Quantum free energy of scalar vibrations on the square-centred square–octagon lattice at T = 1/2

The infinite square-centred square–octagon lattice has sites A to E in each cell (r₁,r₂). The bonds are A–B, A–C, A–D, A–E(0,−1), B–C, B–D(−1,0), B–E, C–D, C–E, D–E and their translates, where a bare letter means cell 0. Each site has one displacement u, with mass 1 on A, B, D, E and 4 on C and a pinning energy (1/2)u². Bonds have energy ½κ(u − u′)², with κ = 1 on every bond. With ħ and Boltzmann's constant 1, bound W, the excess of the quantum over the classical free energy per mode.

Bounds are rounded outwards (lower ones down, upper ones up), and the gaps between them come from the printed numbers.

W is the mean of g = T ln(sinh y/y), y = √x, over the eigenvalues x = ω² of D, the matrix of force constants with each row divided by the mass of its site. As a sum of T ln(1 + x/ν²) over Matsubara frequencies ν, g(x) has derivatives of alternating sign. The absolute entries of D map the site weights (2, 2, 1, 2, 2) to (17, 17, 13/4, 17, 17), at most 17/2 times as much, so x ≤ 17/2, and pinning gives x ≥ 1/4.

Each of the four sites A, B, D and E has one spring to mass 4 and three springs to mass 1, so Dᵢᵢ = 5 and (D²)ᵢᵢ = 5² + 1/4 + 3×1 = 113/4.
Site C has four springs to mass 1, so Dᵢᵢ = 5/4 and (D²)ᵢᵢ = (5/4)² + 4×1/4 = 41/16.

For k = 0, 1, …, the moments mₖ = ⟨xᵏ⟩ begin 1, 17/4, 1849/80, 44461/320, 227005/256, 6043649/1024. The means of (17/2 − x)xᵏ begin 17/4, 1041/80, 3681/64, 376649/1280, 1674521/1024. Those of (x − 1/4)xᵏ begin 4, 441/20, 10653/80, 272641/320, 1454161/256, 199827129/5120, and with both factors 239/20, 4341/80, 89561/320, 1998989/1280.

A Gauss, Radau or Lobatto rule replaces the spectrum by a few weighted nodes with the same moments up to order K, fixing none, one or both ends of x's range as nodes. The others are the roots of a polynomial that is orthogonal under the weight which vanishes at those ends. The rule integrates a Hermite interpolant of g, whose remainder has one sign, so rules with a node at 1/4 give lower bounds and the others upper bounds.
K = 1: Lobatto gives (17/33) g(1/4) + (16/33) g(17/2) ≈ 0.0106 + 0.2786, so W ≥ 0.289.
   Gauss gives g(17/4), so W ≤ 0.315.
K = 2: Radau gives (101/421) g(1/4) + (320/421) g(441/80) ≈ 0.00496 + 0.30101, so W ≥ 0.3059.
   Radau gives 0.7815 g(1041/340) + (404/1849) g(17/2) ≈ 0.1823 + 0.1256, so W ≤ 0.3079.
K = 3: Lobatto gives 0.1776 g(1/4) + 0.70343 g(4341/956) + 0.118996 g(17/2) ≈ 0.00367 + 0.23460 + 0.06838, so W ≥ 0.30665.
   Gauss, from the roots of 2020x² − 16285x + 22524, gives 0.451490 g(1.77307) + 0.54851 g(6.2888) ≈ 0.063160 + 0.243692, so W ≤ 0.30686.
K = 4: Radau, from the roots of 74316x² − 754847x + 1687068, gives 0.130803 g(1/4) + 0.4906314 g(3.320446) + 0.378566 g(6.83681) ≈ 0.0027027 + 0.1232780 + 0.1807749, so W ≥ 0.306755.
   Radau, from the roots of 240372x² − 1606945x + 1667112, gives 0.3346665 g(1.284086) + 0.5921806 g(5.401156) + 0.073153 g(17/2) ≈ 0.0343929 + 0.2303461 + 0.0420394, so W ≤ 0.306779.

Gaps are relative to the last row's midpoint, W ≈ 0.307.
K | W ≥ | W ≤ | gap/W
5 | 0.3067641 | 0.3067669 | 0.00091%
6 | 0.30676596 | 0.30676625 | 9.4×10⁻⁵%
These rules and 20 exact moments took 0.09 s. The Wigner–Kirkwood series begins 17/48 − 1849/28800 + 44461/1814400 − 45401/3870720 ≈ 0.3027. Over a range of T, K = 6 gives:
T | W ≥ | W ≤
2 | 0.087561 | 0.087562
1 | 0.169743 | 0.169744
1/2 | 0.306765 | 0.306767
1/4 | 0.481650 | 0.481694
1/8 | 0.64512 | 0.64567

The derivatives of √x and ln x alternate too, so the K = 6 rules put the zero-point energy per mode at 0.9791 ≤ ⟨ω⟩/2 ≤ 0.9815. Applied to T ln(2 sinh y), which includes the classical T ln(ω/T), they give the whole free energy per mode, 0.9489 ≤ f ≤ 0.9566.